Adsorbed layer on the square lattice, with V₁, V₃ and W

The infinite square lattice consists of the integer points (x, y), with metric R² = x² + y². Each site has an occupation n = 0 or 1, and H = Σ V nᵢnⱼ + Σ W nᵢnⱼnₖ, counting each pair once, with couplings labelled by symmetry class. The particles model adatoms on the hollow sites of an fcc(100) face, ignoring any lower symmetry of the substrate. W acts on every image of the right triangle (0,0), (2,0), (0,1) (8 per site).

class | R² | example | pairs per site
1 | 1 | (0,0) to (1,0) | 2
3 | 4 | (0,0) to (2,0) | 2

Bound the least energy per site E₀ at each coverage θ from 0 to 1, for (V₁, V₃, W) = (6, 3, 1), (3, 2, 1), (10, −2, 1), (20, 8, −1), (10, 5, −1), (20, 7, −2), (6, 1, −1), (6, 2, −1), (10, 11, −4) and (−6, 3, 1).

With spatial averages θ = ⟨n⟩, P = ⟨nᵢnⱼ⟩ and T = ⟨nᵢnⱼnₖ⟩, the energy per site is E = 2V₁P₁ + 2V₃P₃ + 8WT. An inequality that holds in every state of a small cluster can be averaged over all the cluster's symmetry images. That makes it a linear constraint on these moments in any configuration, periodic or not. Below, a, b, c, … are the values on a cluster's sites, in order, and brackets give the classes of their pairs. Coexisting domains of two structures attain the chord between their points (θ, E). Kanamori's method proves a chord to be E₀ by writing E minus the chord as a sum of nonnegative terms.

For (6, 3, 1), E = 12P₁ + 6P₃ + 8T. A search of periodic cells suggests these structures, with moments (θ, P₁, P₃, T):
I: the empty lattice; (0, 0, 0, 0); E = 0
II: particles only where x − y ≡ 0 mod 3 (3-site cell); (1/3, 0, 0, 0); E = 0
III: particles only where x + y ≡ 0 mod 2 (2-site √2×√2 cell); (1/2, 0, 1/2, 0); E = 3
IV: vacancies only where x − y ≡ 0 mod 3 (3-site cell); (2/3, 1/3, 1/3, 1/6); E = 22/3
V: vacancies only where x − y ≡ 0 mod 4 (4-site cell); (3/4, 1/2, 1/2, 1/4); E = 11
VI: the full lattice; (1, 1, 1, 1); E = 26

Chord I–II is exact, as E = 12P₁ + 6P₃ + 8T ≥ 0.
On the straight row a (0,0), b (1,0), c (2,0) [ab, bc in class 1; ac in 3], the integer N = a+b+c has ⟨N⟩ = 3θ and ⟨N²⟩ = 3θ + 4P₁ + 2P₃, so (N−1)(N−2) ≥ 0 gives L₁ = 1 − 3θ + 2P₁ + P₃ ≥ 0.
Chord II–III is exact, as E − (18θ − 6) = 6L₁ + 8T ≥ 0.
On the rectangle a (0,0), b (2,0), c (0,1), d (2,1), add these lines, whose means follow the arrows:
  −(a + b + c + d) → −4θ
  abc + abd + acd + bcd → 4T
Over 2⁴ states the least sum is −2, so L₂ = 1 − 2θ + 2T ≥ 0.
Chord III–IV is exact, as E − (26θ − 10) = 6L₁ + 4L₂ ≥ 0.
On (0,0), (2,0) [in class 3], L₃ = ⟨(1−a)(1−b)⟩ = 1 − 2θ + P₃ ≥ 0.
On (0,0), (1,0) [in class 1], L₄ = ⟨(1−a)(1−b)⟩ = 1 − 2θ + P₁ ≥ 0.
Chord IV–V is exact, as E − (44θ − 22) = 4L₂ + 6L₃ + 12L₄ ≥ 0.
On (0,0), (2,0), (0,1) [ac in 1; ab in 3; abc in T], L₅ = ⟨a(1−b)(1−c)⟩ = θ − P₁ − P₃ + T ≥ 0.
Chord V–VI is exact, as E − (60θ − 34) = 14L₃ + 20L₄ + 8L₅ ≥ 0.

So at chemical potential μ the ground state has θ = 1/3 for 0 < μ < 18, θ = 1/2 for 18 < μ < 26, θ = 2/3 for 26 < μ < 44 and θ = 3/4 for 44 < μ < 60. A linear program at fixed θ also bounds E₀, starting from the range that the one-site moment leaves each term alone (Fréchet's inequalities). The table gives its bound at the θ of II, III, IV and V as larger clusters are admitted, and the worst gap there, relative to the 82/27 by which IV beats a random arrangement with the same θ, which has E = 280/27.

θ | 1/3 | 1/2 | 2/3 | 3/4 | gap
each term alone (Fréchet) | 0 | 0 | 6 | 11 | 99%
plus L on ≤ 3 sites | 0 | 3 | 6 | 11 | 44%
plus L on ≤ 4 sites | 0 | 3 | 22/3 | 11 | 0

For (3, 2, 1), E = 6P₁ + 4P₃ + 8T. The candidates are:
I: θ = 0, E = 0
II: θ = 1/3, E = 0
VII: particles only where x − y ≡ 0, 1 mod 4 (4-site cell); (1/2, 1/4, 0, 0); E = 3/2
IV: θ = 2/3, E = 14/3
V: θ = 3/4, E = 7
VI: θ = 1, E = 18

Chord I–II is exact, as E = 6P₁ + 4P₃ + 8T ≥ 0.
Chord II–VII is exact, as E − (9θ − 3) = 3L₁ + P₃ + 8T ≥ 0.
Chord VII–IV is exact, as E − (19θ − 8) = 3L₁ + 4L₂ + L₃ ≥ 0.
Chord IV–V is exact, as E − (28θ − 14) = 4L₂ + 4L₃ + 6L₄ ≥ 0.
Chord V–VI is exact, as E − (44θ − 26) = 12L₃ + 14L₄ + 8L₅ ≥ 0.
So θ = 1/3 for 0 < μ < 9, θ = 1/2 for 9 < μ < 19, θ = 2/3 for 19 < μ < 28 and θ = 3/4 for 28 < μ < 44. At θ = 2/3 the linear program's bound, with Fréchet's inequalities always kept, drops from 14/3 to 10/3 without L₂. No other single L matters there.

For (10, −2, 1), E = 20P₁ − 4P₃ + 8T. The candidates are:
I: θ = 0, E = 0
III: θ = 1/2, E = −2
V: θ = 3/4, E = 10
VI: θ = 1, E = 24

Chord I–III is exact, as E + 4θ = 4L₅ + 24P₁ + 4T ≥ 0.
Chord III–V is exact, as E − (48θ − 26) = 2L₂ + 24L₄ + 4L₅ ≥ 0.
Chord V–VI is exact, as E − (56θ − 32) = 4L₃ + 28L₄ + 8L₅ ≥ 0.
So θ = 1/2 for −4 < μ < 48 and θ = 3/4 for 48 < μ < 56.

For (20, 8, −1), E = 40P₁ + 16P₃ − 8T. The candidates are:
I: θ = 0, E = 0
II: θ = 1/3, E = 0
III: θ = 1/2, E = 8
IV: θ = 2/3, E = 52/3
VI: θ = 1, E = 48

On (0,0), (2,0), (0,1) [ac in class 1; abc in T], L₆ = ⟨ac(1−b)⟩ = P₁ − T ≥ 0.
Chord I–II is exact, as E = 8L₆ + 32P₁ + 16P₃ ≥ 0.
Chord II–III is exact, as E − (48θ − 16) = 16L₁ + 8L₆ ≥ 0.
On a (0,0), b (1,0), c (2,0), d (0,1), e (1,1), f (2,1), add:
  −2(a + c + d + f) − 4(b + e) → −16θ
  2(ab + bc + be + de + ef) + ad + cf → 12P₁
  2(ac + df) → 4P₃
  −(acd + acf + adf + cdf) → −4T
Over 2⁶ states the least sum is −6, so L₇ = 3 − 8θ + 6P₁ + 2P₃ − 2T ≥ 0.
Chord III–IV is exact, as E − (56θ − 20) = 8L₁ + 4L₇ ≥ 0.
On a (−1,0), b (0,0), c (1,0), d (0,2) [ab, bc in 1; ac, bd in 3; abd, bcd in T], L₈ = ⟨abc(1−d) + d(1−a)(1−c) + (1−a)(1−b)(1−c)(1−d)⟩ = 1 − 3θ + 2P₁ + 2P₃ − 2T ≥ 0.
Chord IV–VI is exact, as E − (92θ − 44) = 8L₃ + 32L₄ + 4L₈ ≥ 0.
So θ = 1/3 for 0 < μ < 48, θ = 1/2 for 48 < μ < 56 and θ = 2/3 for 56 < μ < 92.

For (10, 5, −1), E = 20P₁ + 10P₃ − 8T. The candidates are:
I: θ = 0, E = 0
II: θ = 1/3, E = 0
VIII: particles only where 2x + y ≡ 0, 1 mod 4 (4-site cell); (1/2, 1/8, 1/4, 1/8); E = 4
IV: θ = 2/3, E = 26/3
VI: θ = 1, E = 22

Chord I–II is exact, as E = 8L₆ + 12P₁ + 10P₃ ≥ 0.
Chord II–VIII is exact, as E − (24θ − 8) = 6L₁ + 4L₆ + 2L₈ ≥ 0.
Chord VIII–IV is exact, as E − (28θ − 10) = 2L₁ + 2L₇ + 2L₈ ≥ 0.
Chord IV–VI is exact, as E − (40θ − 18) = 2L₃ + 12L₄ + 4L₈ ≥ 0.
So θ = 1/3 for 0 < μ < 24, θ = 1/2 for 24 < μ < 28 and θ = 2/3 for 28 < μ < 40.

For (20, 7, −2), E = 40P₁ + 14P₃ − 16T. The candidates are:
I: θ = 0, E = 0
II: θ = 1/3, E = 0
VIII: θ = 1/2, E = 13/2
IV: θ = 2/3, E = 46/3
IX: vacancies only where 2x + y ≡ 0 mod 4 (4-site cell); (3/4, 1/2, 5/8, 1/2); E = 83/4
VI: θ = 1, E = 38

Chord I–II is exact, as E = 16L₆ + 24P₁ + 14P₃ ≥ 0.
Chord II–VIII is exact, as E − (39θ − 13) = 12L₁ + 14L₆ + L₈ ≥ 0.
On a (0,0), b (1,0), c (2,0), d (0,1), e (1,1), f (2,1), g (1,2), add:
  −4(a + c + d + f + g) − 8(b + e) → −36θ
  5(ab + bc) + 4eg + 3(ad + cf + de + ef) + 2be → 28P₁
  4(ac + bg) → 8P₃
  bd + bf − (ae + ce) → 0, in a further class 2, with R² = 2
  −2(acd + acf) − 4(abg + bcg) → −12T
Over 2⁷ states the least sum is −14, so L₉ = 7 − 18θ + 14P₁ + 4P₃ − 6T ≥ 0.
Chord VIII–IV is exact, as E − (53θ − 20) = (8/3)L₁ + L₈ + (7/3)L₉ ≥ 0.
Chord IV–IX is exact, as E − (65θ − 28) = 16L₄ + 5L₈ + L₉ ≥ 0.
Chord IX–VI is exact, as E − (69θ − 31) = 24L₄ + 2L₆ + 7L₈ ≥ 0.
So θ = 1/3 for 0 < μ < 39, θ = 1/2 for 39 < μ < 53, θ = 2/3 for 53 < μ < 65 and θ = 3/4 for 65 < μ < 69. At θ = 1/3 the linear program's bound drops from 0 to −2/3 without L₆. No other single L matters there.

For (6, 1, −1), E = 12P₁ + 2P₃ − 8T. The candidates are:
I: θ = 0, E = 0
II: θ = 1/3, E = 0
III: θ = 1/2, E = 1
IX: θ = 3/4, E = 13/4
VI: θ = 1, E = 6

Chord I–II is exact, as E = 8L₆ + 4P₁ + 2P₃ ≥ 0.
Chord II–III is exact, as E − (6θ − 2) = 2L₁ + 8L₆ ≥ 0.
Chord III–IX is exact, as E − (9θ − 7/2) = 5L₆ + (1/2)L₉ ≥ 0.
Chord IX–VI is exact, as E − (11θ − 5) = 4L₄ + 6L₆ + L₈ ≥ 0.
So θ = 1/3 for 0 < μ < 6, θ = 1/2 for 6 < μ < 9 and θ = 3/4 for 9 < μ < 11. At θ = 1/2 the linear program's bound drops from 1 to −1/4 without L₆. No other single L matters there.

For (6, 2, −1), E = 12P₁ + 4P₃ − 8T. The candidates are:
I: θ = 0, E = 0
II: θ = 1/3, E = 0
VIII: θ = 1/2, E = 3/2
IX: θ = 3/4, E = 9/2
VI: θ = 1, E = 8

Chord I–II is exact, as E = 8L₆ + 4P₁ + 4P₃ ≥ 0.
Chord II–VIII is exact, as E − (9θ − 3) = 2L₁ + 6L₆ + L₈ ≥ 0.
Chord VIII–IX is exact, as E − (12θ − 9/2) = 3L₆ + L₈ + (1/2)L₉ ≥ 0.
Chord IX–VI is exact, as E − (14θ − 6) = 4L₄ + 4L₆ + 2L₈ ≥ 0.
So θ = 1/3 for 0 < μ < 9, θ = 1/2 for 9 < μ < 12 and θ = 3/4 for 12 < μ < 14. At θ = 1/2 the linear program's bound drops from 3/2 to 3/4 without L₆ and 1 without L₈. No other single L matters there.

For (10, 11, −4), E = 20P₁ + 22P₃ − 32T. The candidates are:
I: θ = 0, E = 0
II: θ = 1/3, E = 0
VI: θ = 1, E = 10

On (0,0), (2,0), (0,1) [ab in class 3; abc in T], L₁₀ = ⟨ab(1−c)⟩ = P₃ − T ≥ 0.
Chord I–II is exact, as E = 20L₆ + 12L₁₀ + 10P₃ ≥ 0.
Chord II–VI is exact, as E − (15θ − 5) = 10L₆ + 5L₈ + 12L₁₀ ≥ 0.
So θ = 1/3 for 0 < μ < 15. At θ = 1/3 the linear program's bound drops from 0 to −10/3 without L₆ and −4 without L₁₀. No other single L matters there.

For (−6, 3, 1), E = −12P₁ + 6P₃ + 8T. The candidates are:
I: θ = 0, E = 0
VII: θ = 1/2, E = −3
X: vacancies only where x − y ≡ 0, 1 mod 5 (5-site cell); (3/5, 2/5, 1/5, 1/10); E = −14/5
XI: vacancies only where 3x + 2y ≡ 0, 1, 3, 10 mod 12 (12-site cell); (2/3, 1/2, 1/3, 5/24); E = −7/3
XII: vacancies only where 4x − y ≡ 0, 1, 4, 5 mod 15 (15-site cell); (11/15, 3/5, 7/15, 1/3); E = −26/15
VI: θ = 1, E = 2

On the sites of L₁, (a−b+c)(a−b+c−1) ≥ 0 gives L₁₁ = θ − 2P₁ + P₃ ≥ 0.
Chord I–VII is exact, as E + 6θ = 6L₁₁ + 8T ≥ 0.
Chord VII–X is exact, as E − (2θ − 4) = 4L₂ + 6L₁₁ ≥ 0.
On the sites of L₉, add:
  3e + b − (d + f + g) → θ
  −(ab + bc + de + ef + eg) → −5P₁
  df − bg → 0, in class 3
  dg + fg − (ae + ce) → 0, in class 2
  abg + acd + acf + bcg → 4T
Over 2⁷ states the least sum is −1, so L₁₂ = 1 + θ − 5P₁ + 4T ≥ 0.
Chord X–XI is exact, as E − (7θ − 7) = 5L₃ + L₁₁ + 2L₁₂ ≥ 0.
On a (0,−1), b (1,−1), c (−1,0), d (0,0), e (1,0), f (2,0), g (−1,1), k (0,1), l (1,1), m (2,1), o (0,2), p (1,2), r (2,2), add:
  6r + 4d + 2(e + k + l) − (f + m + o + p) − 2(a + c) → 8θ
  −(fm + lm + lp + op) − 2(ad + cd + de + dk + el + kl) − 3(be + gk) − 4(mr + pr) → −30P₁
  bl + gl − (ep + km) − 2(df + do) → −4P₃
  em + kp − 2lr → 0, in class 2
  bm + gp − (eo + fk) → 0, in a further class 4, with R² = 5
  2(ap + cm) − 2(br + gr) → 0, in a further class 7, with R² = 10
  2(adf + agk + bce + cdo + deo + dfk + epr + fpr + kmr + mor) + blm + eop + fkm + glp → 24T
Over 2¹³ states the least sum is −6, so L₁₃ = 3 + 4θ − 15P₁ − 2P₃ + 12T ≥ 0.
Chord XI–XII is exact, as E − (9θ − 25/3) = (19/3)L₃ + L₁₁ + (2/3)L₁₃ ≥ 0.
Chord XII–VI is exact, as E − (14θ − 12) = 12L₃ + 8L₅ + 2L₁₁ ≥ 0.
So θ = 1/2 for −6 < μ < 2, θ = 3/5 for 2 < μ < 7, θ = 2/3 for 7 < μ < 9 and θ = 11/15 for 9 < μ < 14. At θ = 1/2 the linear program's bound drops from −3 to −18/5 without L₁₁. No other single L matters there.

The searches whose results were kept took 3 s.